Raising a lower bound a few operators at a time: the valence electrons of NCl at 3.00 Å

NCl, with its nuclei 3.00 Å apart along z. We keep 12 electrons in 8 localized ROHF/cc-pVDZ orbitals of the triplet, and freeze the other 12. Filled in the mean field: 1 = s(Cl), 2 = s(N), 3 = σ(N–Cl), 4 = px(Cl), 5 = py(Cl). Half filled: 6 = px(N), 7 = py(N). Empty: 8 = σ*(N–Cl).

Let a_p and b_p remove an up and a down electron from orbital p, and E_pq = a_p†a_q + b_p†b_q. Then H = Σ h_pq E_pq + ½ Σ (pq|rs) (E_pq E_rs − δ_qr E_ps) is defined by these rounded integrals, with h_pq = h_qp and (pq|rs) = (qp|rs) = (rs|pq). Any others are set to zero. That can drop small repulsion integrals, apart from their mean field, which we add to h. With that and the rounding, this H is only a model of the active space. Energies are in millihartree.
h11 = −4884, h22 = −4672, h33 = −4204, h44 = −4192, h55 = −4192, h66 = −4236, h77 = −4236, h88 = −4295, h12 = 5, h13 = −145, h18 = 117, h23 = −107, h28 = −159, h38 = 20, h46 = 2, h57 = 2
(11|11) = 582, (11|22) = 170, (11|33) = 397, (11|44) = 528, (11|55) = 528, (11|66) = 170, (11|77) = 170, (11|88) = 300, (22|22) = 702, (22|33) = 337, (22|44) = 170, (22|55) = 170, (22|66) = 694, (22|77) = 694, (22|88) = 526, (33|33) = 388, (33|44) = 362, (33|55) = 362, (33|66) = 329, (33|77) = 329, (33|88) = 379, (44|44) = 526, (44|55) = 468, (44|66) = 171, (44|77) = 170, (44|88) = 279, (55|55) = 526, (55|66) = 170, (55|77) = 171, (55|88) = 279, (66|66) = 741, (66|77) = 666, (66|88) = 508, (77|77) = 741, (77|88) = 508, (88|88) = 482
(13|13) = 68, (14|14) = 114, (15|15) = 114, (18|18) = 40, (23|23) = 41, (26|26) = 142, (27|27) = 142, (28|28) = 95, (34|34) = 18, (35|35) = 18, (36|36) = 11, (37|37) = 11, (38|38) = 175, (45|45) = 29, (48|48) = 11, (58|58) = 11, (67|67) = 38, (68|68) = 26, (78|78) = 26
(11|13) = −11, (11|18) = 8, (11|23) = 9, (11|28) = 21, (11|38) = −160, (11|46) = −9, (11|57) = −9, (22|12) = −2, (22|13) = 19, (22|18) = −21, (22|23) = −7, (22|28) = −11, (22|38) = 221, (22|46) = 10, (22|57) = 10, (33|13) = 23, (33|18) = −17, (33|23) = 15, (33|28) = 24, (33|38) = −25, (44|13) = 2, (44|18) = −3, (44|23) = 9, (44|28) = 20, (44|38) = −134, (44|46) = −9, (44|57) = −8, (55|13) = 2, (55|18) = −3, (55|23) = 9, (55|28) = 20, (55|38) = −134, (55|46) = −8, (55|57) = −9, (66|12) = −3, (66|13) = 19, (66|18) = −21, (66|28) = 2, (66|38) = 209, (66|46) = 11, (66|57) = 10, (77|12) = −3, (77|13) = 19, (77|18) = −21, (77|28) = 2, (77|38) = 209, (77|46) = 10, (77|57) = 11, (88|12) = −2, (88|13) = 17, (88|18) = −17, (88|23) = 8, (88|28) = 14, (88|38) = 106, (88|46) = 4, (88|57) = 4
(12|13) = −2, (13|18) = −52, (13|23) = 5, (13|28) = 4, (13|38) = 5, (14|16) = −3, (14|26) = 4, (14|34) = 4, (14|48) = −4, (15|17) = −3, (15|27) = 4, (15|35) = 4, (15|58) = −4, (18|23) = −3, (18|28) = −3, (18|38) = −7, (23|28) = 62, (24|26) = 3, (25|27) = 3, (26|34) = 2, (26|36) = 2, (26|68) = 5, (27|35) = 2, (27|37) = 2, (27|78) = 5, (28|38) = −5, (34|48) = −14, (35|58) = −14, (36|68) = 17, (37|78) = 17, (38|46) = 7, (38|57) = 7

E₀ is the lowest energy of this finite-basis H for 12 electrons with total spin 1. ⟨H⟩ is linear in the moments γ_pq = ⟨E_pq⟩ and Γ(pq|rs) = ⟨E_pq E_rs⟩ − δ_qr γ_ps, the spin-free one- and two-electron reduced density matrices (RDMs). As H is real, we can take the state to be real, with γ_pq = γ_qp and Γ(pq|rs) = Γ(rs|pq) = Γ(qp|sr). Minimizing ⟨H⟩ over all values of the moments that meet a chosen set of necessary conditions is a semidefinite program, and gives a lower bound (the variational 2-RDM method, or bootstrap).

Our operators are the excitations E_pq, the triplet excitations M_pq = √6 b_p†a_q, the singlet pairs S_pq = b_q a_p + b_p a_q, the triplet pairs T_pq = √6 a_q a_p, the hole pairs S† and T†, and c_p = √2 a_p and c†. The square roots only clear fractions. Averaging a state over all directions of its spin leaves γ and Γ unchanged, so we always do so, for trial states too. Then γ and Γ determine the averages of our operators' products. Normal ordering gives
⟨E_pq†E_rs⟩ = δ_pr γ_qs + Γ(qp|rs)
⟨M_pq†M_rs⟩ = 3δ_pr γ_qs − Γ(qp|rs) − 2Γ(qs|rp)
⟨S_pq†S_rs⟩ = Γ(pr|qs) + Γ(ps|qr)
⟨T_pq†T_rs⟩ = Γ(pr|qs) − Γ(ps|qr)
For holes, add 2δ_pq w_rs + 2δ_rs w_pq − δ_ps w_rq − δ_rq w_ps to each Γ(pq|rs), where w = δ − γ.

The N-representability conditions that we impose are:
- Sum rules, two for the number of electrons and one for the total spin: Σ γ_pp = 12, Σ_r Γ(pq|rr) = 11γ_pq and Σ Γ(pq|qp) = −52.
- Box bounds: 0 ≤ γ_pp ≤ 2, 0 ≤ Γ(pp|qq) ≤ 4, and any other γ is within ±1 and Γ within ±2.
- ⟨A†A⟩ ≥ 0 for each single operator A above.
- The square O†O has ⟨O†O⟩ ≥ 0 for every real combination O of the operators in a chosen basis, so that their moment matrix ⟨A†B⟩ is positive semidefinite. It has a block for each type of operator, and the constant 1 counts as type E. Complete blocks give the P (S, T), Q (S†, T†) and G (E, M) conditions.

This H is small enough to diagonalize, so we do that first. To make a trial state, we take the main kets of the exact lowest state, and optimize and round their amplitudes. This trial state, which we don't normalize, gives an upper bound. In its kets, pq creates the singlet pair a_p†b_q† + a_q†b_p†, pp creates a_p†b_p†, and a lone p creates a_p†.
ψ = 50|11 22 33 44 55 6 7⟩ − 32|11 22 44 55 88 6 7⟩ + 19|11 22 36 44 55 7 8⟩ − 19|11 22 37 44 55 6 8⟩ − 7|11 22 38 44 55 6 7⟩ − 3|11 23 44 55 88 6 7⟩ − 2|11 33 44 55 88 6 7⟩ − 2|13 22 44 55 88 6 7⟩ − 2|16 22 33 44 55 7 8⟩ − |11 26 44 55 88 3 7⟩ − |11 33 44 55 68 2 7⟩ − |22 33 44 55 67 1 8⟩
Its energy is U ≈ −30555.087, and its correlation energy, counted from its first ket, is 141. The orbitals hold 2.00, 2.00, 1.28, 2.00, 2.00, 1.00, 1.00 and 0.73 electrons, each rounded separately. By the gap we mean U minus the lower bound, and by a gain or loss a rise or fall of the lower bound. We also solve with complete blocks beforehand, and use that bound and E₀ to judge our progress and decide when to stop.

We start from 64 operators, and add 60 by a quick search that, after each solve, takes the candidate with the highest estimated gain per operator. That gives this basis:
Complete blocks: S, T
Block E: E11, E12, E13, E14, E15, E18, E22, E23, E26, E27, E28, E34, E35, E38, E41, E43, E44, E46, E51, E53, E55, E57, E66, E77, E82, E83, E88
Block M: M22, M23, M32, M46, M57, M82
Block S†: all but S24†, S25†, S26†, S27†, S28†, S36†, S37†, S45†, S47†, S56†, S67†, S68† and S78†
Block T†: T35†, T36†, T58†, T68†
The bound is then −30594.2.

At each step we look for single operators or small groups that would rule out the current minimizer, and shortlist them, mainly by cheap estimates that use ψ. We try each candidate by solving again, and keep the one that raises the bound most per operator. Those that we show or work through are picked afterwards: the winner, and a sample that favours large gains and violations. Choices are made before rounding, and ties or very near ties are broken arbitrarily. Gains, losses and computed bounds follow from the rounded gaps, so a very small gain or loss shows as zero. Moments, matrix entries, weights and other diagnostics are each rounded from unrounded values, so they can disagree in the last digits, or show as zero when small. Numbers are computed in floating point unless they are called proved. Proved bounds are rounded outwards, and the windows between them come from the printed numbers, as do percentages. By the minimizer we mean the optimal moments, taken near their analytic centre if they aren't unique.

In tables, O combines the new operators, and perhaps some already in the basis, so that its square has a negative average at the minimizer.

Steps 1 to 4, showing only what we keep:
step | gap | add | O | ⟨O†O⟩ | in ψ | gain
1 | 39.1 | 1 | E77 − 0.8 E28 + 0.7 E66 − 1.6 | −0.085 | 0.0084 | 10.5
2 | 28.56 | S28† | S28† − 0.9 S57† | −0.91 | <0.001 | 4.62
3 | 23.94 | E64 | E38 − 0.6 E46 + 0.5 E64 | −0.14 | 0.75 | 2.37
4 | 21.57 | E86 | E26 + 0.6 E86 | −0.61 | 0.24 | 2.29

The dual solution is a certificate: it writes ⟨H⟩ as the bound plus nonnegative terms, such as weighted squares. A term's slack is its value in ψ, so the slacks add up to the gap and show where the bound, or ψ, falls short. In a tight certificate, an operator's square can therefore have a large weight only if the operator nearly annihilates ψ. A certificate's split into squares isn't unique, so squares that we quote in different places can come from different splits. If a square averages to −v at the minimizer, forcing it up to zero should raise the bound by about kv²/2, where k is its stiffness. A new operator often gains more than that, since it allows other squares too. One extra solve gives the stiffness of every square: 1/k = gᵀ(∇²Φ)⁻¹g, where g is the gradient of that average with respect to the independent moments, and Φ = −μ Σ log det is the interior-point solver's barrier, summed over the blocks and scalar inequalities, at the central path's point with μ = gap/200.

Step 5. The gap is 19.28. We try 29 candidates, and show 10.
Terms with most slack, taking at most one from each block: the square of E77 + 0.98 E66 + 0.86 E22 − 1.98 + … with weight 124 has 4.1; the square of S78 + 0.45 S27 + 0.38 S37 + … with weight 11 has 3.1; the square of T38† with weight 5.5 has 3.0.
(a) The minimizer has Γ(27|78) = −0.85 (0.01 in ψ; coefficient 10 in ⟨H⟩, counting every term with this moment). For A = S27† and B = S78†,
⟨A†A⟩ = 2 − γ22 − γ77 + Γ(22|77) + Γ(27|72) = 0
⟨A†B⟩ = −γ28 + Γ(27|78) + Γ(28|77) = −0.84, ⟨B†B⟩ = 2 − γ77 − γ88 + Γ(77|88) + Γ(78|87) = 0.89
So O = A + 0.6B has ⟨O†O⟩ = −0.69, against 0.23 in ψ.
Adding S27† and S78† would give the enlarged matrix the lowest eigenvalue −0.51, whose eigenvector's square has stiffness 44, which suggests a gain of 5.7. They gain 3.04, and separately they gain 0.02 and 0.00.
(b) The minimizer has Γ(27|78) = −0.85 (0.01 in ψ; coefficient 10 in ⟨H⟩), γ77 = 0.99, Γ(27|72) = −0.99 and Γ(78|87) = −0.08. For O = E27 + 0.6 E87,
⟨O†O⟩ = [γ77 + Γ(27|72)] + 0.36[γ77 + Γ(78|87)] + 1.2Γ(27|78) = 0.00 + 0.33 − 1.02 = −0.69, against 0.23 in ψ.
Adding E87 would give eigenvalue −0.52 and stiffness 23, so we expect 3.1. It gains 2.91.
(c) The minimizer has Γ(27|73) = 0.93 (−0.01 in ψ; coefficient 4 in ⟨H⟩). For A = S27† and B = S37†,
⟨A†A⟩ = 2 − γ22 − γ77 + Γ(22|77) + Γ(27|72) = 0
⟨A†B⟩ = −γ23 + Γ(23|77) + Γ(27|73) = 0.93, ⟨B†B⟩ = 2 − γ33 − γ77 + Γ(33|77) + Γ(37|73) = 0.49
So O = A − 0.8B has ⟨O†O⟩ = −1.2, against 0.45 in ψ.
Adding S27† and S37† would give eigenvalue −0.72 and stiffness 33, so we expect 8.6. They gain 2.19, and separately they gain 0.02 and 0.00.
Gains from other candidates: E32 → 0.99; E36 → 0.95; E37 → 2.18; M12 → 0.82; M27, M37 and M87 → 2.23; M77 → 1.93; T27†, T37† and T78† → 3.33.
We keep E87, which moves an electron from py(N) to σ*(N–Cl).

Step 6. The gap is 16.37. We try 30 candidates, and show 10.
(a) The minimizer has Γ(38|57) = −0.39 (0.00 in ψ; coefficient 14 in ⟨H⟩). For A = E18, B = E57, C = E32 and D = E83,
⟨A†A⟩ = γ88 + Γ(18|81) = 0.013
⟨A†B⟩ = Γ(18|75) = −0.015, ⟨B†B⟩ = γ77 + Γ(57|75) = 0.151
⟨A†C⟩ = Γ(18|23) = 0.054, ⟨B†C⟩ = Γ(23|57) = 0.085, ⟨C†C⟩ = γ22 + Γ(23|32) = 0.47
⟨A†D⟩ = Γ(18|38) = −0.005, ⟨B†D⟩ = Γ(38|57) = −0.393, ⟨C†D⟩ = Γ(23|83) = 0.02, ⟨D†D⟩ = γ33 + Γ(38|83) = 1.27
So O = A + 0.9B − 0.3C + 0.3D has ⟨O†O⟩ = −0.032, against 0.18 in ψ.
Adding E32 would give eigenvalue −0.042 and stiffness 50, so we expect 0.04. It gains 1.10.
(b) The minimizer has γ33 = 1.53 (1.28 in ψ) and Γ(34|63) = 0.28 (0.00 in ψ; coefficient 0 in ⟨H⟩). For A = T34† and B = T36†,
⟨A†A⟩ = 6 − 3γ33 − 3γ44 + Γ(33|44) − Γ(34|43) = 0
⟨A†B⟩ = −3γ46 + Γ(33|46) − Γ(34|63) = −0.70, ⟨B†B⟩ = 6 − 3γ33 − 3γ66 + Γ(33|66) − Γ(36|63) = 0.51
So O = A + 0.7B has ⟨O†O⟩ = −0.73, against 0.38 in ψ.
Adding T34† would give eigenvalue −0.49 and stiffness 0.29, so we expect 0.03. It gains 0.66.
(c) The minimizer has Γ(22|33) = 3.04 (2.56 in ψ). For A = M23 and B = M77,
⟨A†A⟩ = 3γ33 − 2Γ(22|33) − Γ(23|32) = 0.0319
⟨A†B⟩ = −Γ(23|77) − 2Γ(27|73) = 0.331, ⟨B†B⟩ = 3γ77 − 3Γ(77|77) = 2.97
So O = A − 0.1B has ⟨O†O⟩ = −0.0046, against 0.038 in ψ.
Adding M77 would give eigenvalue −0.032 and stiffness 25, so we expect 0.01. It gains 0.03. The new minimizer satisfies this square mainly by moving Γ(27|73) from −0.199 to −0.159.
Gains from other candidates: E31 → 0.94; E75 → 1.01; E81 → 0.61; M12 → 0.92; T12† and T38† → 0.48; T78† → 0.03; c1†, c2† and c3† → 0.55.
We keep E32, which moves an electron from s(N) to σ(N–Cl).

Step 7. The gap is 15.27. We try 29 candidates, and show 7.
The minimizer has Γ(46|64) = −0.592 (−1.00 in ψ; coefficient 0 in ⟨H⟩), Γ(11|88) = 1.558 (1.45 in ψ), Γ(14|68) = 0.032 (0.000 in ψ; coefficient 0 in ⟨H⟩), γ66 = 0.975, γ88 = 0.782, Γ(18|64) = −0.032, Γ(18|81) = −0.771 and Γ(44|66) = 1.753. For O = M18 + 0.9 M46,
⟨O†O⟩ = [3γ88 − 2Γ(11|88) − Γ(18|81)] + 0.81[3γ66 − 2Γ(44|66) − Γ(46|64)] − 1.8[2Γ(14|68) + Γ(18|64)] = 0.001 + 0.009 − 0.058 = −0.048, against 0.0060 in ψ.
Adding M18 would give eigenvalue −0.028 and stiffness 55, so we expect 0.02. It gains 0.11.
Other candidates:
add | lowest eigenvector of the enlarged matrix | eigenvalue −v | eigenvector's square in ψ | k | kv²/2 | gain
E37 | 0.7 E37 + 0.6 E27 + 0.3 E87 − 0.2 E53 + … | −0.31 | 0.15 | 3.3 | 0.16 | 0.63
E75 | 0.6 E38 − 0.5 E57 + 0.4 E77 + 0.2 E75 + … | −0.036 | 0.12 | 41 | 0.03 | 1.01
E78 | 0.8 E15 − 0.5 E78 − 0.3 E53 + 0.2 E35 + … | −0.11 | 0.10 | 11 | 0.07 | 0.06
M11 | 0.7 M11 + 0.7 M22 + 0.1 M57 + 0.07 M32 + … | −0.010 | 0.0076 | 1600 | 0.08 | 0.36
M33 | 0.7 M46 + 0.5 M33 + 0.4 M57 + 0.2 M23 + … | −0.36 | 0.30 | 0.074 | <0.01 | 0.02
T37† | 0.7 T58† + 0.6 T35† + 0.4 T37† | −0.17 | 0.10 | 0.92 | 0.01 | 0.04
We keep E75, which moves an electron from py(Cl) to py(N).

Step 8. The gap is 14.26. We try 29 candidates, and show 9.
Terms with most slack: the square of E77 + E66 + 0.94 E22 − 1.9 + … with weight 127 has 4.0; the square of T38† with weight 5.7 has 3.1; the square of S68 + 0.66 S36 + 0.12 S26 + … with weight 26 has 1.1.
(a) The minimizer has γ33 = 1.52 (1.28 in ψ) and Γ(34|63) = 0.37 (0.00 in ψ; coefficient 0 in ⟨H⟩). For A = T34† and B = T36†,
⟨A†A⟩ = 6 − 3γ33 − 3γ44 + Γ(33|44) − Γ(34|43) = 0
⟨A†B⟩ = −3γ46 + Γ(33|46) − Γ(34|63) = −0.86, ⟨B†B⟩ = 6 − 3γ33 − 3γ66 + Γ(33|66) − Γ(36|63) = 0.44
So O = A + 0.8B has ⟨O†O⟩ = −1.1, against 0.49 in ψ.
Adding T34† would give eigenvalue −0.67 and stiffness 0.24, so we expect 0.05. It gains 0.92.
(b) The minimizer has Γ(48|86) = −0.36 (0.00 in ψ; coefficient 0 in ⟨H⟩), Γ(14|86) = 0.33 (0.00 in ψ; coefficient 0 in ⟨H⟩), γ44 = 1.79, γ88 = 0.78, Γ(14|41) = −1.78, Γ(14|84) = 0.00, Γ(48|84) = −0.78 and Γ(68|86) = −0.22. For O = E48 − 0.9 E14 + 0.8 E68,
⟨O†O⟩ = [γ88 + Γ(48|84)] + 0.81[γ44 + Γ(14|41)] + 0.64[γ88 + Γ(68|86)] − 1.8Γ(14|84) + 1.6Γ(48|86) − 1.44Γ(14|86) = 0.00 + 0.01 + 0.36 + 0.00 − 0.58 − 0.48 = −0.69, against 0.21 in ψ.
Adding E48 and E68 would give eigenvalue −0.37 and stiffness 8.8, so we expect 0.60. They gain 0.69, and separately they gain 0.16 and 0.13.
(c) The minimizer has Γ(15|87) = 0.108 (0.00 in ψ; coefficient 0 in ⟨H⟩), Γ(35|53) = −1.47 (−1.28 in ψ; coefficient 18 in ⟨H⟩), Γ(35|78) = −0.11 (0.00 in ψ; coefficient 0 in ⟨H⟩), γ33 = 1.52, γ55 = 1.968, Γ(15|35) = 0, Γ(15|51) = −1.962 and Γ(78|87) = −0.50. For O = E15 − 0.6 E53 − 0.5 E78,
⟨O†O⟩ = [γ55 + Γ(15|51)] + 0.36[γ33 + Γ(35|53)] + 0.25[γ88 + Γ(78|87)] − 1.2Γ(15|35) − Γ(15|87) + 0.6Γ(35|78) = 0.006 + 0.018 + 0.070 + 0.000 − 0.108 − 0.066 = −0.080, against 0.084 in ψ.
Adding E78 would give eigenvalue −0.068 and stiffness 13, so we expect 0.03. It gains 0.05.
Gains from other candidates: E37 → 0.61; M12 → 0.57; M13 → 0.17; M33 → 0.03; S26† → 0.01; T37† → 0.03.
We keep T34†, which puts a triplet pair into σ(N–Cl) and px(Cl). Since T34† puts an electron into the nearly full px(Cl), it nearly annihilates ψ, and its square averages to about 0 there. The new certificate has T34† in the square of T34† − 0.06 T68† + 0.04 T36†, with weight 10.

Step 9. The gap is 13.34. We try 29 candidates, and show 8.
Slack in each block or other part of the certificate, leaving out any that rounds to zero: single operators 3.7, E 5.6, M 0.6, S 2.4, S† 0.9, T† 0.1.
(a) The minimizer has γ33 = 1.51 (1.28 in ψ). For A = T35† and B = T78†,
⟨A†A⟩ = 6 − 3γ33 − 3γ55 + Γ(33|55) − Γ(35|53) = 0
⟨A†B⟩ = Γ(37|58) − Γ(38|57) = 0.36, ⟨B†B⟩ = 6 − 3γ77 − 3γ88 + Γ(77|88) − Γ(78|87) = 1.93
So O = A − 0.2B has ⟨O†O⟩ = −0.067, against 0.078 in ψ.
Adding T78† would give eigenvalue −0.083 and stiffness 2.9, so we expect 0.01. It gains 0.00.
(b) The minimizer has Γ(24|43) = −1.65 (−0.04 in ψ; coefficient 0 in ⟨H⟩). For A = T24† and B = T34†,
⟨A†A⟩ = 6 − 3γ22 − 3γ44 + Γ(22|44) − Γ(24|42) = 0
⟨A†B⟩ = −3γ23 + Γ(23|44) − Γ(24|43) = 1.60, ⟨B†B⟩ = 6 − 3γ33 − 3γ44 + Γ(33|44) − Γ(34|43) = 0.01
So O = A − B has ⟨O†O⟩ = −3.2, against 0 in ψ.
Adding T24† would give eigenvalue −1.6 and stiffness 0.10, so we expect 0.13. It gains 0.06. The new minimizer satisfies this square mainly by moving Γ(24|43) from −1.65 to −0.04.
(c) The minimizer has Γ(37|73) = −0.99 (−0.33 in ψ; coefficient 11 in ⟨H⟩), Γ(27|73) = −0.23 (−0.01 in ψ; coefficient 4 in ⟨H⟩), γ77 = 0.99 and Γ(27|72) = −0.99. For O = E27 + E37,
⟨O†O⟩ = [γ77 + Γ(27|72)] + [γ77 + Γ(37|73)] + 2Γ(27|73) = 0.00 + 0.00 − 0.46 = −0.46, against 0.64 in ψ.
Adding E37 would give eigenvalue −0.30 and stiffness 4.4, so we expect 0.20. It gains 0.61.
Gains from other candidates: E78 → 0.05; M44 → 0.00; S24† → 0.05; T18†, T38† and T46† → 0.63; T48† → 2.83.
We keep T48†, which puts a triplet pair into px(Cl) and σ*(N–Cl). Since T48† puts an electron into the nearly full px(Cl), it nearly annihilates ψ, and its square averages to about 0 there. The new certificate has T48† in the square of T34† + 0.58 T48† + …, with weight 72, and its cross terms with T48† supply −83 of the coefficient −268 of Γ(38|44) in ⟨H⟩.

Step 10. The gap is 10.51. We try 30 candidates, and show 8.
(a) The minimizer has Γ(24|43) = −1.79 (−0.04 in ψ; coefficient 0 in ⟨H⟩), γ44 = 1.99, Γ(24|42) = −1.97 and Γ(34|43) = −1.40. For O = E24 + 0.9 E34,
⟨O†O⟩ = [γ44 + Γ(24|42)] + 0.81[γ44 + Γ(34|43)] + 1.8Γ(24|43) = 0.02 + 0.48 − 3.22 = −2.72, against 0.52 in ψ.
Adding E24 would give eigenvalue −1.7 and stiffness 0.082, so we expect 0.12. It gains 0.01. The new minimizer satisfies this square mainly by moving Γ(24|43) from −1.79 to −0.05.
(b) The minimizer has Γ(13|31) = −1.40 (−1.28 in ψ; coefficient 68 in ⟨H⟩) and γ88 = 0.64 (0.73 in ψ). For A = E13, B = E28, C = E18 and D = E31,
⟨A†A⟩ = γ33 + Γ(13|31) = 0.011
⟨A†B⟩ = Γ(13|82) = 0.0058, ⟨B†B⟩ = γ88 + Γ(28|82) = 0.012
⟨A†C⟩ = γ38 + Γ(13|81) = −0.009, ⟨B†C⟩ = Γ(18|82) = −0.002, ⟨C†C⟩ = γ88 + Γ(18|81) = 0.012
⟨A†D⟩ = Γ(13|13) = 0.060, ⟨B†D⟩ = Γ(13|28) = −0.053, ⟨C†D⟩ = Γ(13|18) = 0.025, ⟨D†D⟩ = γ11 + Γ(13|31) = 0.59
So O = A − 0.7B + 0.6C − 0.2D has ⟨O†O⟩ = −0.017, against 0.034 in ψ.
Adding E31 would give eigenvalue −0.018 and stiffness 3400, so we expect 0.55. It gains 1.20.
Gains from other candidates: E37 → 0.96; M28 → 0.01; M44 → 0.00; M77 → 0.06; S24† → 0.00; T24† → 0.01.
We keep E31, which moves an electron from s(Cl) to σ(N–Cl).

Step 11. The gap is 9.31. We try 29 candidates, and show 8.
Terms with most slack: the square of T38† with weight 5.0 has 2.7; the square of S68 + 0.65 S36 + 0.12 S26 + … with weight 26 has 1.1.
(a) The minimizer has Γ(24|43) = −1.79 (−0.04 in ψ; coefficient 0 in ⟨H⟩), γ33 = 1.41, γ44 = 1.99, Γ(22|33) = 2.80, Γ(23|32) = −1.39, Γ(23|44) = 0.14 and Γ(44|44) = 1.98. For O = M23 − M44,
⟨O†O⟩ = [3γ33 − 2Γ(22|33) − Γ(23|32)] + [3γ44 − 3Γ(44|44)] + 2[Γ(23|44) + 2Γ(24|43)] = 0.02 + 0.03 − 6.88 = −6.83, against 0.01 in ψ.
Adding M44 would give eigenvalue −4.6 and stiffness 0.0082, so we expect 0.09. It gains 0.00. The new minimizer satisfies this square mainly by moving Γ(24|43) from −1.79 to −0.06.
(b) The minimizer has Γ(26|63) = −0.25 (−0.02 in ψ; coefficient 4 in ⟨H⟩), Γ(36|63) = −0.72 (−0.33 in ψ; coefficient 11 in ⟨H⟩), γ66 = 1.00, Γ(26|62) = −1.00, Γ(26|68) = −0.04, Γ(36|68) = −0.50 and Γ(68|86) = −0.39. For O = E26 + E36 + 0.6 E86,
⟨O†O⟩ = [γ66 + Γ(26|62)] + [γ66 + Γ(36|63)] + 0.36[γ66 + Γ(68|86)] + 2Γ(26|63) + 1.2Γ(26|68) + 1.2Γ(36|68) = 0.00 + 0.28 + 0.22 − 0.50 − 0.05 − 0.60 = −0.65, against 0.11 in ψ.
Adding E36 would give eigenvalue −0.28 and stiffness 5.7, so we expect 0.22. It gains 1.08.
Gains from other candidates: E37 → 1.04; M42, M43 and M68 → 0.01; S24† → 0.00; S26† → 0.01; T13† and T38† → 0.66; T24† → 0.01.
We keep E36, which moves an electron from px(N) to σ(N–Cl). To see why E86 and E36 go together, note that E86|11 22 33 44 55 6 7⟩ = −0.5 E36|11 22 36 44 55 7 8⟩. These kets have amplitudes 50 and 19 in ψ, so they cancel in E86 + 1.3 E36. Its square averages to 0.091 in ψ, against 0.60 for E86 alone. The new certificate has E36 in the square of E86 + 0.93 E36 + 0.48 E26 − 0.04 E14 + …, with weight 5.5, and its cross terms with E36 supply 10 of the coefficient 34 of Γ(36|68) in ⟨H⟩.

Step 12. The gap is 8.23. We try 30 candidates, and show 11.
(a) The minimizer has Γ(37|73) = −1.00 (−0.33 in ψ; coefficient 11 in ⟨H⟩), Γ(27|73) = −0.23 (−0.01 in ψ; coefficient 4 in ⟨H⟩), γ77 = 1.00 and Γ(27|72) = −1.00. For O = E27 + E37,
⟨O†O⟩ = [γ77 + Γ(27|72)] + [γ77 + Γ(37|73)] + 2Γ(27|73) = 0.00 + 0.00 − 0.46 = −0.46, against 0.64 in ψ.
Adding E37 would give eigenvalue −0.32 and stiffness 6.1, so we expect 0.31. It gains 1.50.
(b) The minimizer has Γ(24|43) = −1.78 (−0.04 in ψ; coefficient 0 in ⟨H⟩). For A = S24† and B = S34†,
⟨A†A⟩ = 2 − γ22 − γ44 + Γ(22|44) + Γ(24|42) = 0
⟨A†B⟩ = −γ23 + Γ(23|44) + Γ(24|43) = −1.72, ⟨B†B⟩ = 2 − γ33 − γ44 + Γ(33|44) + Γ(34|43) = 0.00
So O = A + B has ⟨O†O⟩ = −3.4, against 0 in ψ.
Adding S24† would give eigenvalue −1.7 and stiffness 0.056, so we expect 0.08. It gains 0.01. The new minimizer satisfies this square mainly by moving Γ(24|43) from −1.78 to −0.06.
(c) The minimizer has Γ(24|68) = 0.79 (0.00 in ψ; coefficient 0 in ⟨H⟩), γ22 = 1.99, γ88 = 0.64, Γ(22|44) = 3.95, Γ(24|42) = −1.97, Γ(28|64) = 0.00, Γ(66|88) = 0.67 and Γ(68|86) = −0.30. For O = M42 + 0.6 M68,
⟨O†O⟩ = [3γ22 − 2Γ(22|44) − Γ(24|42)] + 0.36[3γ88 − 2Γ(66|88) − Γ(68|86)] − 1.2[Γ(24|68) + 2Γ(28|64)] = 0.04 + 0.32 − 0.95 = −0.59, against 0.40 in ψ.
Adding M42 and M68 would give eigenvalue −0.42 and stiffness 0.20, so we expect 0.02. They gain 0.00. The new minimizer satisfies this square mainly by moving Γ(24|68) from 0.79 to 0.20.
Gains from other candidates: E16 → 0.03; E42 → 0.01; M21 → 0.05; M28 → 0.01; M42 and M43 → 0.00; M44 → 0.00; T13† and T38† → 0.76; T18† and T46† → 0.04.
We keep E37, which moves an electron from py(N) to σ(N–Cl). Note that E87|11 22 33 44 55 6 7⟩ = 0.5 E37|11 22 37 44 55 6 8⟩. These kets have amplitudes 50 and −19 in ψ, so they cancel in E87 + 1.3 E37. Its square averages to 0.091 in ψ, against 0.60 for E87 alone. The new certificate has E37 in the square of E37 + 0.93 E87 + 0.35 E27 − 0.05 E15 + …, with weight 6.4, and its cross terms with E37 supply 12 of the coefficient 34 of Γ(37|78) in ⟨H⟩.

Step 13. The gap is 6.73. We try 30 candidates, and show 11.
(a) The minimizer has Γ(16|34) = 0.08 (0.00 in ψ; coefficient 0 in ⟨H⟩), Γ(34|43) = −1.38 (−1.28 in ψ; coefficient 18 in ⟨H⟩), γ33 = 1.40, γ66 = 1.00 and Γ(16|61) = −0.99. For O = E16 − E43,
⟨O†O⟩ = [γ66 + Γ(16|61)] + [γ33 + Γ(34|43)] − 2Γ(16|34) = 0.010 + 0.020 − 0.160 = −0.130, against 0.002 in ψ.
Adding E16 would give eigenvalue −0.087 and stiffness 1.2, so we expect less than 0.01. It gains 0.04.
(b) The minimizer has γ33 = 1.40 (1.28 in ψ) and Γ(17|85) = −0.10 (0.00 in ψ; coefficient 0 in ⟨H⟩). For A = T57†, B = T18† and C = T13†,
⟨A†A⟩ = 6 − 3γ55 − 3γ77 + Γ(55|77) − Γ(57|75) = 0
⟨A†B⟩ = Γ(15|87) − Γ(17|85) = 0.20, ⟨B†B⟩ = 6 − 3γ11 − 3γ88 + Γ(11|88) − Γ(18|81) = 0
⟨A†C⟩ = Γ(15|37) − Γ(17|35) = −0.18, ⟨B†C⟩ = −3γ38 + Γ(11|38) − Γ(13|81) = 0.02, ⟨C†C⟩ = 6 − 3γ11 − 3γ33 + Γ(11|33) − Γ(13|31) = 0
So O = A − 0.8B + 0.7C has ⟨O†O⟩ = −0.59, against 0.001 in ψ.
Adding T13†, T18† and T57† would give eigenvalue −0.28 and stiffness 1.4, so we expect 0.05. They gain 1.39, though none of them helps alone.
Gains from other candidates: E17 → 0.03; E24 → 0.01; E78 → 0.04; M44 → 0.00; S24† → 0.01; S26† → 0.01; T18† and T46† → 0.04; T24† → 0.03; T37† → 0.02.
We keep T13†, T18† and T57†.

Step 14. The gap is 5.34. We try 29 candidates, and show 10.
Slack by part: single operators 1.6, E 2.1, M 0.4, S 0.7, S† 0.4, T† 0.1.
Terms with most slack: the square of T38† with weight 2.4 has 1.3; the square of E66 + 0.99 E77 + 0.97 E22 − 0.86 + … with weight 86 has 0.7.
add | eigenvector | −v | in ψ | k | kv²/2 | gain
E24 | 0.8 E24 + 0.6 E34 − 0.3 E86 − 0.07 E36 + … | −1.7 | 0.24 | 0.043 | 0.06 | 0.01
E81 | 0.5 E18 − 0.5 E38 + 0.4 E46 + 0.03 E81 + … | −0.0015 | 0.010 | 700 | <0.01 | 0.18
E84 | 0.8 E26 + 0.4 E86 + 0.4 E36 − 0.05 E84 + … | −0.0039 | 0.0052 | 1300 | 0.01 | 0.02
M12 | 0.9 M12 + 0.3 M46 + 0.2 M22 − 0.2 M57 + … | −0.0035 | 0.0025 | 360 | <0.01 | 0.04
M42, M68 | 0.9 M42 + 0.5 M68 | −0.37 | 0.25 | 0.16 | 0.01 | 0.01
M44 | 0.7 M44 − 0.6 M23 − 0.4 M32 − 0.03 M82 + … | −4.5 | 0.32 | 0.0047 | 0.05 | 0.01
S24† | 0.7 S24† + 0.7 S34† + 0.05 S48† + … | −1.7 | <0.01 | 0.036 | 0.05 | 0.01
T17† | 0.7 T17† − 0.5 T35† − 0.5 T58† | −0.0072 | 0.0015 | 400 | 0.01 | 0.03
T24† | 0.7 T24† − 0.7 T34† + 0.04 T48† + … | −1.7 | <0.01 | 0.036 | 0.05 | 0.03
T46† | 0.7 T46† − 0.5 T18† + 0.5 T13† + … | −0.26 | <0.001 | 1.6 | 0.05 | 0.04
We keep E81, which moves an electron from s(Cl) to σ*(N–Cl).

Step 15. The gap is 5.16. We try 29 candidates, and show 7.
add | eigenvector | −v | in ψ | k | kv²/2 | gain
E24 | 0.8 E24 + 0.6 E34 − 0.3 E86 − 0.07 E36 + … | −1.7 | 0.24 | 0.041 | 0.06 | 0.01
M33 | 0.6 M57 − 0.6 M23 − 0.5 M33 − 0.2 M46 + … | −0.11 | 0.25 | 1.6 | 0.01 | 0.07
M38 | 0.9 M57 + 0.4 M46 − 0.2 M23 + 0.2 M38 + … | −0.054 | 0.056 | 4.5 | 0.01 | 0.02
S24† | 0.7 S24† + 0.7 S34† + 0.04 S48† + … | −1.7 | <0.01 | 0.035 | 0.05 | 0.01
T26† | 0.7 T26† − 0.7 T48† − 0.03 T68† + 0.03 T36† + … | −0.78 | 0.002 | 0.11 | 0.03 | 0.12
T38† | 0.7 T38† + 0.7 T18† + 0.2 T13† + 0.2 T57† | −0.046 | 0.25 | 22 | 0.02 | 0.13
T46† | 0.7 T46† − 0.5 T18† + 0.5 T13† + … | −0.27 | <0.001 | 1.6 | 0.06 | 0.04
We keep T38†, which puts a triplet pair into σ(N–Cl) and σ*(N–Cl). The new certificate has T38† in the square of T18† − 0.7 T13† + 0.39 T38† + …, with weight 11, and its cross terms with T38† supply −8.4 of the coefficient −14 of Γ(18|83) in ⟨H⟩.

Step 16. The gap is 5.03. We try 28 candidates, and show 13.
(a) The minimizer has γ33 = 1.39 (1.28 in ψ) and Γ(38|83) = 0.03 (−0.23 in ψ; coefficient 175 in ⟨H⟩). For A = T28† and B = T38†,
⟨A†A⟩ = 6 − 3γ22 − 3γ88 + Γ(22|88) − Γ(28|82) = 0.01
⟨A†B⟩ = −3γ23 + Γ(23|88) − Γ(28|83) = −0.08, ⟨B†B⟩ = 6 − 3γ33 − 3γ88 + Γ(33|88) − Γ(38|83) = 0
So O = A + B has ⟨O†O⟩ = −0.15, against 0.52 in ψ.
Adding T28† would give eigenvalue −0.079 and stiffness 47, so we expect 0.15. It gains 0.18.
(b) The minimizer has Γ(24|43) = −1.76 (−0.04 in ψ; coefficient 0 in ⟨H⟩). For A = S24† and B = S34†,
⟨A†A⟩ = 2 − γ22 − γ44 + Γ(22|44) + Γ(24|42) = 0
⟨A†B⟩ = −γ23 + Γ(23|44) + Γ(24|43) = −1.70, ⟨B†B⟩ = 2 − γ33 − γ44 + Γ(33|44) + Γ(34|43) = 0.00
So O = A + B has ⟨O†O⟩ = −3.4, against 0 in ψ.
Adding S24† would give eigenvalue −1.7 and stiffness 0.034, so we expect 0.05. It gains 0.00. The new minimizer satisfies this square mainly by moving Γ(24|43) from −1.76 to −0.06.
(c) The minimizer has Γ(35|78) = 0.20 (0.00 in ψ; coefficient 0 in ⟨H⟩) and Γ(55|88) = 1.28 (1.45 in ψ). For A = S58† and B = S37†,
⟨A†A⟩ = 2 − γ55 − γ88 + Γ(55|88) + Γ(58|85) = 0.01
⟨A†B⟩ = Γ(35|78) + Γ(38|75) = 0.31, ⟨B†B⟩ = 2 − γ33 − γ77 + Γ(33|77) + Γ(37|73) = 0.44
So O = A − 0.5B has ⟨O†O⟩ = −0.19, against 0.17 in ψ.
Adding S37† would give eigenvalue −0.21 and stiffness 1.6, so we expect 0.04. It gains 0.05.
Gains from other candidates: E24 → 0.00; E42 → 0.01; M33 → 0.12; M38 → 0.05; M42 and M43 → 0.00; M42 and M68 → 0.00; M44 → 0.00; S26† → 0.00; S78† → 0.04; T24† → 0.03.
We keep T28†, which puts a triplet pair into s(N) and σ*(N–Cl). The new certificate has T28† in the square of T18† + 0.83 T38† + 0.67 T28† − 0.12 T13†, with weight 4.4, and its cross terms with T28† supply 4.9 of the coefficient 16 of Γ(23|88) in ⟨H⟩.

Step 17. The gap is 4.85. We try 28 candidates, and show 10.
(a) The minimizer has γ33 = 1.39 (1.28 in ψ). For A = T35† and B = T78†,
⟨A†A⟩ = 6 − 3γ33 − 3γ55 + Γ(33|55) − Γ(35|53) = 0.005
⟨A†B⟩ = Γ(37|58) − Γ(38|57) = 0.37, ⟨B†B⟩ = 6 − 3γ77 − 3γ88 + Γ(77|88) − Γ(78|87) = 2.17
So O = A − 0.2B has ⟨O†O⟩ = −0.056, against 0.078 in ψ.
Adding T78† would give eigenvalue −0.063 and stiffness 15, so we expect 0.03. It gains 0.09.
(b) The minimizer has Γ(58|87) = −0.16 (0.00 in ψ; coefficient 0 in ⟨H⟩), Γ(88|88) = 0.53 (0.40 in ψ), γ77 = 0.999, γ88 = 0.65, Γ(55|77) = 1.98, Γ(57|75) = −0.97 and Γ(57|88) = 0.00. For O = M57 − 0.6 M88,
⟨O†O⟩ = [3γ77 − 2Γ(55|77) − Γ(57|75)] + 0.36[3γ88 − 3Γ(88|88)] + 1.2[Γ(57|88) + 2Γ(58|87)] = 0.01 + 0.13 − 0.38 = −0.24, against 0.36 in ψ.
Adding M88 would give eigenvalue −0.18 and stiffness 2.1, so we expect 0.03. It gains 0.04.
(c) The minimizer has Γ(24|43) = −1.75 (−0.04 in ψ; coefficient 0 in ⟨H⟩), γ44 = 1.99, Γ(24|42) = −1.98 and Γ(34|43) = −1.38. For O = E24 + 0.8 E34,
⟨O†O⟩ = [γ44 + Γ(24|42)] + 0.64[γ44 + Γ(34|43)] + 1.6Γ(24|43) = 0.01 + 0.39 − 2.80 = −2.40, against 0.41 in ψ.
Adding E24 would give eigenvalue −1.7 and stiffness 0.039, so we expect 0.06. It gains 0.00. The new minimizer satisfies this square mainly by moving Γ(24|43) from −1.75 to 0.06.
Gains from other candidates: E42 → 0.00; M33 → 0.04; M44 → 0.00; S24† → 0.00; S26† → 0.00; T24† → 0.00; T26† → 0.06.
We keep T78†, which puts a triplet pair into py(N) and σ*(N–Cl).

Step 18. The gap is 4.76. We try 29 candidates, and show 8.
add | eigenvector | −v | in ψ | k | kv²/2 | gain
E24 | 0.8 E24 + 0.6 E34 − 0.3 E86 − 0.07 E36 + … | −1.7 | 0.24 | 0.038 | 0.05 | 0.00
E42 | 0.7 E42 + 0.7 E43 + … | −1.7 | <0.01 | 0.032 | 0.05 | 0.00
M28 | 0.7 M28 + 0.5 M46 + 0.5 M57 + … | −2.2 | <0.01 | 0.024 | 0.06 | 0.01
M44 | 0.7 M44 − 0.6 M23 − 0.4 M32 − 0.04 M82 + … | −4.5 | 0.31 | 0.0042 | 0.04 | 0.00
S24† | 0.7 S24† + 0.7 S34† + 0.05 S48† + … | −1.7 | <0.01 | 0.032 | 0.05 | 0.00
T26† | 0.7 T26† − 0.7 T48† − 0.03 T68† + … | −0.79 | 0.002 | 0.10 | 0.03 | 0.07
T27† | 0.7 T58† − 0.7 T27† + 0.04 T78† + … | −0.79 | 0.003 | 0.093 | 0.03 | 0.00
T37† | 0.9 T58† + 0.3 T35† + 0.3 T37† + 0.09 T78† | −0.087 | 0.064 | 2.1 | 0.01 | 0.02
We keep T26†, which puts a triplet pair into s(N) and px(N).

Step 19. The gap is 4.69. We try 31 candidates, and show 7.
Gains from some candidates: E25 → 0.01; E68 → 0.02; M44 → 0.01; M55 → 0.01; S25† → 0.01; T23† → 0.04; T27† → 0.01.
A larger group can help where its members can't. So when progress is slow, we may also add many of a block's operators at once, and repeatedly drop those that the certificate needs least. Of the groups along the way that are small enough for one step (never over 14) and keep over 15% of the gain that the pruning starts with, we take the one that gains most per operator. Blocks that are hardly violated or lack fewer than four operators are left out. A dash means that the operators added gain too little to be worth pruning, or that pruning left no such group.
block | lowest eigenvalue if complete | missing operators | gain from all | group left by pruning | its gain | per operator
E | −1.8 | 28 | 0.21 | E33, E63, E68, E73, E78 | 0.07 | 0.014
M | −6.4 | 58 | 0.65 | M11, M13, M18, M28, M33, M38, M66, M77, M83 | 0.53 | 0.059
S† | −1.7 | 12 | 0.33 | S26†, S27†, S36†, S37†, S68†, S78† | 0.32 | 0.053
T† | −1.7 | 15 | 0.26 | T27†, T37† | 0.13 | 0.065
c† | −0.00013 | 8 | 0.01 | – | – | –
We keep T27† and T37†.

At step 17 we also tried adding many operators at once and pruning them, but got no better small group. With 22 operators added, the bound is −30559.65 and the gap is 4.56. We stop here to keep the program small.

To judge what completing one block would gain, we can add up kv²/2 over the negative eigenvectors that it would have at the last minimizer:
block | lowest eigenvalue | Σ kv²/2 | gain
E | −1.7 | 0.16 | 0.24
M | −6.3 | 0.28 | 0.55
S† | −1.7 | 0.09 | 0.24
T† | −1.7 | 0.13 | 0.13
Completing every block, which gives all of P, Q and G, would leave a gap of 3.34. Adding the T1 and T2 conditions as well, ⟨O†O + OO†⟩ ≥ 0 for every cubic O, would leave 0.669.

To see which of the first 18 choices still matter, we take each out of the final basis in turn:
operators | gain when added | loss if removed now
1 | 10.5 | 0.33
S28† | 4.62 | 1.75
E64 | 2.37 | 0.60
E86 | 2.29 | 2.40
E87 | 2.91 | 2.40
E32 | 1.10 | 0.21
E75 | 1.01 | 0.59
T34† | 0.92 | 5.65
T48† | 2.83 | 4.77
E31 | 1.20 | 0.07
E36 | 1.08 | 1.75
E37 | 1.50 | 1.73
T13†, T18†, T57† | 1.39 | 1.59
E81 | 0.18 | 0.18
T38† | 0.13 | 0.24
T28† | 0.18 | 0.06
T78† | 0.09 | 0.07
T26† | 0.07 | 0.12

Call an orbital full if it holds over 1.5 electrons in ψ, empty if under 0.5, and otherwise half-full. This is what the bound loses when a whole class of operators is taken out of the basis, leaving aside the constant and any linear operators:
block | takes electrons from | puts them into | operators | loss
E | full | full | 9 | 382
E | half-full | full | 10 | 103.9
E | full | half-full | 8 | 32.7
E | half-full | half-full | 9 | 252.2
M | full | full | 1 | 17.56
M | half-full | full | 3 | 17.02
M | full | half-full | 2 | 0.46
S | full, full | – | 10 | 0.02
S | full, half-full | – | 16 | 0.38
S | half-full, half-full | – | 10 | 5.61
S† | – | full, full | 7 | 365
S† | – | full, half-full | 12 | 99.3
S† | – | half-full, half-full | 5 | 308
T | full, full | – | 6 | 0.00
T | full, half-full | – | 16 | 0.00
T | half-full, half-full | – | 6 | 0.00
T† | – | full, half-full | 10 | 8.57
T† | – | half-full, half-full | 5 | 0.66

A cheaper search takes the candidate with the highest score per operator at each step, without trying the others. Let −v be the lowest eigenvalue that the candidate's block would have at the minimizer, and s the average in ψ of that eigenvector's square. To offset the factors √6, we divide the violations in blocks M, T and T† by 3 before comparing them. From the same start, each score picks up to 15 operators, and stops sooner if it finds no candidate that fits. These are its picks, and the gap after each:
By the violation v: E36 → 37.3; S28† → 27.93; E84 → 26.62; S24† → 26.57; E37 → 24.30; S36† → 24.12; E86 → 22.34; E24 → 22.31; E33 → 17.85; E87 → 16.27; E68 → 16.11; T34† → 14.82; T78† → 13.81; S25† → 13.80; S27† → 13.77.
By the relative violation v/(v + s): T15† → 38.2; T25† → 38.2; S25† → 37.9; S24† → 37.9; E48 → 37.1; E58 → 37.1; S26† → 36.9; S27† → 36.9; T17† → 36.5; E52 → 36.4; S28† → 27.85; E16 → 27.84; E17 → 27.82; T27† → 27.77; T37† → 25.59.
By their product v²/(v + s): S28† → 30.0; E36 → 27.93; E37 → 25.52; S26† → 25.33; S36† → 25.07; E48 and E63 → 22.99; S24† → 22.80; E86 → 21.19; E87 → 20.01; E68 → 19.70; E33 → 15.40; E17 and E58 → 15.24; T78† → 14.48.
By the estimate kv²/2, capped at gap × v/(v + s): E87 → 36.0; T26† → 33.8; T34† → 31.9; S28† → 22.64; S36† → 21.72; T23† and T38† → 20.94; T18† → 19.54; T48† → 14.55; T12† → 13.67; S68† → 13.12; T13† → 11.98; S26† → 9.78; T28† → 9.42; T57† → 9.29.
The search above left 5.34 after 15 operators.

The sum-of-squares certificate for the conditions that we chose, rounded to rational numbers and verified in exact arithmetic, proves E₀ ≥ −30559.65. These are some of its main squares:
weight | operator | slack
145 | S22† + 0.25 S66† + 0.25 S77† + 0.21 S38† + … | 0.09
113 | E66 + 0.99 E77 + 0.73 E38 − 1.45 + … | 0.29
56 | S38† − 0.8 S33† − 0.29 S88† + 0.09 S13† + … | 0.03
21 | S78 + 0.49 S37 − 0.04 S27 + … | 0.31
21 | S68 + 0.48 S36 − 0.04 S26 + … | 0.31
7.2 | E36 + 0.91 E86 − 0.44 E14 − 0.05 E34 + … | 0.14
Note that E66|11 22 33 44 55 6 7⟩ = |11 22 33 44 55 6 7⟩. So this ket of ψ is annihilated by E66 − 1. Its square averages to 0 in ψ, against 1.0 for E66 alone.

With the trial state, we have proved −30559.65 ≤ E₀ ≤ −30555.08, a window of 4.57, or 3.2% of ψ's correlation energy. Our earlier diagonalization gave E₀ ≈ −30555.73, so the lower bound is off by 3.92 and the upper by 0.65.